Density-matrix bounds for HNNNH as the N1–N2 bond stretches, (5e, 5o)

The model geometry is C2, with these bond lengths in Å: N1–N2, N2–N3 1.24; N1–H1, N3–H2 1.02. Angles: N3–N2–N1 133°, H1–N1–N2 110°. Dihedral: N3–N2–N1–H1 161°. From there N1–N2 is set to r = 1.1, 1.24, 1.5, 1.8, 2.1, 2.5 and 3.1 Å, the pieces moving rigidly. At each point H is the Coulomb Hamiltonian of 5 electrons in the 5 natural orbitals of a doublet CASSCF/def2-SVP solution, with 9 inner orbitals kept full. This finite model is defined by its integrals in double precision, and its lower bounds say nothing about the continuum.

Orbitals at 1.24 Å (main atomic weights):
1: σ(N1–N2); N1 2p 45%, N2 2p 38%
2: π(N1–N2); N1 2p 49%, N2 2p 43%
3: π*(N2–N3); N3 2p 56%, N2 2p 18%
4: π*(N–N); N2 2p 46%, N1 2p 37%
5: σ*(N1–N2); N1 2p 35%, N2 2p 28%, N2 2s 18%

E(r) is H's lowest doublet eigenvalue, in millihartree (mEh) from −164.234 hartree. The correlation energy will mean its depth below Φ, the high-spin determinant of these orbitals with most weight in that state. How do the lower bounds hold up along this path, and what do they prove about its shape?

Energy bounds are rounded outwards (lower ones down, upper ones up). The gaps and percentages that follow come from the printed numbers, and are rounded up where marked ≤.

⟨H⟩ is linear in the one- and two-electron density matrices (the moments), so its minimum under conditions that every state obeys is a lower bound, here certified in interval arithmetic. The minimizing moments are called the optimum. With annihilators a, occupations n = a†a and their total N, ⟨B†B⟩ ≥ 0 for any linear combination B of monomials aa (D), a†a† (Q) or a†a (G). For aaa (T1) or a†aa (T2), the three-electron terms cancel in ⟨B†B + BB†⟩ ≥ 0. With S_z = S = 1/2, the sum rules are ⟨X(N↑ − 3)⟩ = ⟨X(N↓ − 2)⟩ = ⟨XS₊⟩ = 0 for X = 1 or a†a.

Full CI gives the trial state Ψ, which is numerically exact, so the gaps below are the lower bounds' own slack.
r | natural occupations | weight of Φ | correlation energy | E ≤
1.1 Å | 1.99 1.95 1.00 0.04 0.01 | 0.97 | 57.5 | −35.076
1.24 Å | 1.98 1.93 1.00 0.07 0.02 | 0.95 | 75.4 | −75.053
1.5 Å | 1.95 1.89 1.00 0.11 0.05 | 0.91 | 88.5 | −50.093
1.8 Å | 1.89 1.81 1.00 0.19 0.11 | 0.84 | 113 | −20.193
2.1 Å | 1.88 1.49 1.00 0.51 0.12 | 0.65 | 165 | −19.798
2.5 Å | 1.88 1.22 1.00 0.78 0.12 | 0.47 | 229 | −30.594
3.1 Å | 1.88 1.08 1.00 0.92 0.12 | 0.39 | 282 | −35.686
At 2.5 Å and 3.1 Å, Φ is a poor reference. It may lie well above the Hartree–Fock determinant, which would make the relative gaps there look smaller.

Lower bounds, with each gap as a share of the correlation energy:
r | DQ | DQG | DQG+T1 | DQG+T1+T2
1.1 Å | −145.0 (191%) | −36.678 (2.8%) | −35.480 (0.70%) | −35.081 (0.0087%)
1.24 Å | −230.4 (206%) | −77.94 (3.8%) | −75.842 (1.0%) | −75.104 (0.068%)
1.5 Å | −273 (252%) | −54.15 (4.6%) | −50.767 (0.76%) | −50.232 (0.16%)
1.8 Å | −418 (352%) | −24.61 (3.9%) | −20.877 (0.61%) | −20.314 (0.11%)
2.1 Å | −542 (316%) | −23.01 (1.9%) | −20.141 (0.21%) | −19.845 (0.028%)
2.5 Å | −643 (267%) | −32.88 (1.0%) | −30.679 (0.037%) | −30.605 (0.0048%)
3.1 Å | −727 (245%) | −37.648 (0.70%) | −35.699 (0.0046%) | −35.688 (≤ 0.00071%)
mean seconds | 0.09 | 0.2 | 0.3 | 1.7

Next is the DQG optimum, uncertified. An eigenvalue is the least value of a condition's mean square over B with coefficients of norm 1 (– if above −10⁻⁵).
r | DQG gap | largest difference from Ψ's occupations | T1 eigenvalue | T2 eigenvalue | gap closed by T1
1.1 Å | 1.602 | 0.0030 | −0.0013 | −0.0021 | 75%
1.24 Å | 2.887 | 0.0058 | −0.0031 | −0.0048 | 73%
1.5 Å | 4.057 | 0.0065 | −0.0064 | −0.0087 | 83%
1.8 Å | 4.417 | 0.0081 | −0.014 | −0.021 | 85%
2.1 Å | 3.212 | 0.0091 | −0.026 | −0.035 | 89%
2.5 Å | 2.286 | 0.0089 | −0.031 | −0.040 | 96%
3.1 Å | 1.962 | 0.0092 | −0.034 | −0.043 | 99.3%

At 1.24 Å, Ψ has the leading weights |22100⟩ 0.947, |20120⟩ 0.021, |11111⟩ 0.0094 (digits are occupations of that point's natural orbitals, in order). The DQG optimum violates T2, for example on orbitals 1 [σ(N1–N2)], 3 [π*(N2–N3)], 4 [π*(N–N)] and 5 [σ*(N1–N2)]. Take B₁ = a†₃↑a₅↓a₃↓ and B₂ = a†₄↑a₅↓a₁↓ (braces are anticommutators).
rounded mean of | Ψ | DQG
{B₁†, B₁} = (1−n₃↑)n₃↓n₅↓ + n₃↑(1−n₃↓)(1−n₅↓) = n₃↑ − n₃↑n₃↓ − n₃↑n₅↓ + n₃↓n₅↓ | 0.9756 | 0.9762
{B₂†, B₂} = n₁↓(1−n₄↑)n₅↓ + (1−n₁↓)n₄↑(1−n₅↓) | 0.0016 | 0.0007
{B₁†, B₂} = −[n₅↓ + (1−n₅↓)]a†₃↓a†₄↑a₃↑a₁↓ = −a†₃↓a†₄↑a₃↑a₁↓ | −0.0301 | −0.0412
In the last column the cross term's size exceeds the Cauchy–Schwarz limit √(0.9762×0.0007) = 0.0261. For B = B₁ + 16B₂, ⟨B†B + BB†⟩ = 0.9762 + 256×0.0007 − 32×0.0412 = −0.1630, against 0.4220 in Ψ. Alone, this 2×2 block gives E ≥ −77.92, closing 0.7% of the gap.

That optimum also violates T1, for example on orbitals 1 [σ(N1–N2)], 2 [π(N1–N2)] and 5 [σ*(N1–N2)]. Take B₁ = a₅↓a₂↓a₁↑ and B₂ = a₅↓a₂↑a₁↓.
rounded mean of | Ψ | DQG
{B₁†, B₁} = n₁↑n₂↓n₅↓ + (1−n₁↑)(1−n₂↓)(1−n₅↓) = 1 − n₁↑ − n₂↓ − n₅↓ + n₁↑n₂↓ + n₁↑n₅↓ + n₂↓n₅↓ | 0.0071 | 0.0060
{B₂†, B₂} = n₁↓n₂↑n₅↓ + (1−n₁↓)(1−n₂↑)(1−n₅↓) | 0.0009 | 0.0003
{B₁†, B₂} = [n₅↓ + (1−n₅↓)]a†₁↑a†₂↓a₂↑a₁↓ = a†₁↑a†₂↓a₂↑a₁↓ | −0.0023 | −0.0026
In the last column the cross term's size exceeds the Cauchy–Schwarz limit √(0.0060×0.0003) = 0.0013. For B = B₁ + 2B₂, ⟨B†B + BB†⟩ = 0.0060 + 4×0.0003 − 4×0.0026 = −0.0032, against 0.0015 in Ψ. Alone, this 2×2 block gains next to nothing.

At 1.8 Å, where the DQG gap is largest in mEh, Ψ has the leading weights |22100⟩ 0.843, |20120⟩ 0.073, |02102⟩ 0.042. The DQG optimum violates T1, for example on orbitals 1 [π(N2–N3)], 2 [σ(N1–N2)], 4 [σ*(N1–N2)] and 5 [π*(N2–N3)]. Take B₁ = a₄↑a₁↓a₁↑, B₂ = a₅↑a₂↓a₁↑ and B₃ = a₅↑a₂↑a₁↓.
rounded mean of | Ψ | DQG
{B₁†, B₁} = n₁↑n₁↓n₄↑ + (1−n₁↑)(1−n₁↓)(1−n₄↑) = 1 − n₁↑ − n₁↓ − n₄↑ + n₁↑n₁↓ + n₁↑n₄↑ + n₁↓n₄↑ | 0.136 | 0.130
{B₂†, B₂} = n₁↑n₂↓n₅↑ + (1−n₁↑)(1−n₂↓)(1−n₅↑) | 0.006 | 0.004
{B₃†, B₃} = n₁↓n₂↑n₅↑ + (1−n₁↓)(1−n₂↑)(1−n₅↑) | 0.004 | 0.004
{B₁†, B₂} = [n₁↑ + (1−n₁↑)]a†₁↓a†₄↑a₅↑a₂↓ = a†₁↓a†₄↑a₅↑a₂↓ | −0.021 | −0.028
{B₁†, B₃} = −[n₁↓ + (1−n₁↓)]a†₁↑a†₄↑a₅↑a₂↑ = −a†₁↑a†₄↑a₅↑a₂↑ | 0.018 | 0.027
{B₂†, B₃} = [n₅↑ + (1−n₅↑)]a†₁↑a†₂↓a₂↑a₁↓ = a†₁↑a†₂↓a₂↑a₁↓ | −0.003 | −0.001
For B = B₁ + 2B₂ − 2B₃, the last column gives ⟨B†B + BB†⟩ = 0.130 + 4×0.004 + 4×0.004 − 4×0.028 − 4×0.027 + 8×0.001 = −0.050, against 0.044 in Ψ. Alone, this 3×3 block gives E ≥ −24.44, closing 3.8% of the gap.

That optimum also violates T2, for example on orbitals 1 [π(N2–N3)], 2 [σ(N1–N2)], 4 [σ*(N1–N2)] and 5 [π*(N2–N3)]. Take B₁ = a†₁↑a₅↑a₂↓ and B₂ = a†₁↑a₄↑a₁↓.
rounded mean of | Ψ | DQG
{B₁†, B₁} = (1−n₁↑)n₂↓n₅↑ + n₁↑(1−n₂↓)(1−n₅↑) = n₁↑ − n₁↑n₂↓ − n₁↑n₅↑ + n₂↓n₅↑ | 0.1363 | 0.1278
{B₂†, B₂} = (1−n₁↑)n₁↓n₄↑ + n₁↑(1−n₁↓)(1−n₄↑) | 0.0058 | 0.0035
{B₁†, B₂} = [(1−n₁↑) + n₁↑]a†₂↓a†₅↑a₄↑a₁↓ = a†₂↓a†₅↑a₄↑a₁↓ | −0.0205 | −0.0281
In the last column the cross term's size exceeds the Cauchy–Schwarz limit √(0.1278×0.0035) = 0.0211. For B = B₁ + 4B₂, ⟨B†B + BB†⟩ = 0.1278 + 16×0.0035 − 8×0.0281 = −0.0410, against 0.0651 in Ψ. Alone, this 2×2 block gains next to nothing.

At 3.1 Å, Ψ has the leading weights |22100⟩ 0.392, |20120⟩ 0.317, |21110⟩ 0.229. The DQG optimum violates T2, for example on orbitals 1 [π(N2–N3)], 2 [σ(N1–N2)], 4 [σ*(N1–N2)] and 5 [π*(N2–N3)]. Take B₁ = a†₄↑a₅↑a₁↑ and B₂ = a†₂↓a₅↓a₁↑.
rounded mean of | Ψ | DQG
{B₁†, B₁} = n₁↑(1−n₄↑)n₅↑ + (1−n₁↑)n₄↑(1−n₅↑) = n₄↑ − n₁↑n₄↑ + n₁↑n₅↑ − n₄↑n₅↑ | 0.004 | 0.003
{B₂†, B₂} = n₁↑(1−n₂↓)n₅↓ + (1−n₁↑)n₂↓(1−n₅↓) | 0.001 | −0.002
{B₁†, B₂} = −[n₁↑ + (1−n₁↑)]a†₂↓a†₅↑a₅↓a₄↑ = −a†₂↓a†₅↑a₅↓a₄↑ | 0.000 | −0.018
The last column's −0.002 for B₂ is already impossible, and the cross term makes it worse. For B = B₁ + B₂, ⟨B†B + BB†⟩ = 0.003 − 0.002 − 2×0.018 = −0.035, against 0.005 in Ψ. Alone, this 2×2 block, the better of two tried, gives E ≥ −37.424, closing 11% of the gap.

One point's lower bound and another's upper bound enclose E(3.1 Å) − E(1.24 Å), which the trial energies put at 39.367.
conditions | at least | at most | width over that
DQG | −37.648 − (−75.053) = 37.405 | −35.686 − (−77.94) = 42.254 | 12%
DQG+T1 | −35.699 − (−75.053) = 39.354 | −35.686 − (−75.842) = 40.156 | 2.0%
DQG+T1+T2 | −35.688 − (−75.053) = 39.365 | −35.686 − (−75.104) = 39.418 | 0.13%
DQG proves that 1.24 Å is the lowest of these points in this orbital space, whereas DQ cannot rule out 1.1 Å, 1.5 Å, 1.8 Å, 2.1 Å, 2.5 Å or 3.1 Å.